An electron in a disc with a magnetic field and a Robin wall: local-energy bounds

In effective atomic units, H = ½(−i∇ + A)² acts in the 2D continuum region r < 1, with ∂ψ/∂r = −0.25ψ at r = 1. The vector potential A_φ = r describes a uniform field B = 2. States go as e^(imφ). Bound E, the lowest level with m = 0, from both sides. Levels are counted within that sector.

Bounds, including intermediate ones, are rounded outwards (lower ones down, upper ones up). Gaps and shortfalls come from the printed numbers.

Here ½(m/r + A_φ)² = ½r². Since ½r² ≥ 0, and the lowest level without it is at least 0.235, E ≥ 0.2350.

Put r = x and write the radial function as f(x). On 0 < x < 1,
  Hf = [−x f″ − f′ + x³ f]/(2x).
The boundary condition is f′(1) = −(1/4)f(1). If f > 0 inside, E lies between the extremes of the local energy e = Hf/f (Barta). For e to stay finite, f needs f′(0) = 0.

For f = a₀ + a₁x + a₂x² that means a₁ = 0 and a₀ + 5a₁ + 9a₂ = 0, so f = 9 − x². Then e = (4 + 9x² − x⁴)/(18 − 2x²), which is least at x = 0 and greatest at x = 1, so 2/9 ≤ E ≤ 0.75.

Degree 3 allows:
  f = 5 − 2x² + x³,
  f′ = −4x + 3x²,
  f″ = −4 + 6x,
  2x·Hf = 8x − 9x² + 5x³ − 2x⁵ + x⁶,
  e = (8 − 9x + 5x² − 2x⁴ + x⁵)/(10 − 4x² + 2x³).
Expand both polynomials in x^j(1 − x)^(5 − j):
j | numerator | denominator | ratio
0 | 8 | 10 | 0.800
1 | 31 | 50 | 0.620
2 | 49 | 96 | 0.510
3 | 41 | 90 | 0.456
4 | 17 | 42 | 0.405
5 | 3 | 8 | 0.375
The denominators are positive, so f has no other zero and e is a weighted mean of the ratios. Rows 5 and 0 prove 0.375 ≤ E ≤ 0.800.

Degree 5 does better:
  f = 72 − 17x² + 6x⁴ − x⁵,
  f′ = −34x + 24x³ − 5x⁴,
  f″ = −34 + 72x² − 20x³,
  2x·Hf = 68x − 24x³ + 25x⁴ − 17x⁵ + 6x⁷ − x⁸,
  e = (68 − 24x² + 25x³ − 17x⁴ + 6x⁶ − x⁷)/(144 − 34x² + 12x⁴ − 2x⁵).
Expand both polynomials in x^j(1 − x)^(7 − j):
j | numerator | denominator | ratio
0 | 68 | 144 | 0.47222
1 | 476 | 1008 | 0.47222
2 | 1404 | 2990 | 0.46957
3 | 2285 | 4870 | 0.46920
4 | 2223 | 4712 | 0.47177
5 | 1287 | 2718 | 0.47351
6 | 411 | 870 | 0.47241
7 | 57 | 120 | 0.47500
Rows 3 and 7, rounded outwards, prove 0.46919 ≤ E ≤ 0.47500. Subdivision sharpens that to 0.47060 ≤ E ≤ 0.47500, with e least near x = 0.36.

The next level in the sector is Δ ≈ 7.29 higher. Polynomials fitted to flatten e about a numerical solution's energy, checked exactly, give:
degree | lower | upper | gap/Δ | seconds
4 | 0.465 | 0.479 | 0.0019 | 0.007
6 | 0.47211 | 0.47253 | 5.8e-5 | 0.01
8 | 0.4723084 | 0.4723110 | 3.6e-7 | 0.01

At E ≈ 0.4723 the eigenfunction's series begins 1 − 0.236x² + 0.0764x⁴, and f/72 begins 1 − 0.236x² + 0.0833x⁴ − 0.0139x⁵. The printed f of degree 5 has ⟨r⟩ ≈ 0.6416, against 0.6415 for the eigenfunction (both uncertified). Its bounds are 6.0e-4 Δ apart, while its mean energy is only 2.5e-8 Δ above E (from unrounded values). The comparison bound falls short of the best upper bound by 0.033 Δ (potential's minimum).

Local-energy bounds on the same level with ∂ψ/∂r = −σψ at r = 1:
σ | lower | upper
0 | 0.2473 | 0.2474
1 | 0.9999 | 1.0001
10 | 2.5055 | 2.5056
∞ (ψ = 0) | 2.9999 | 3.0001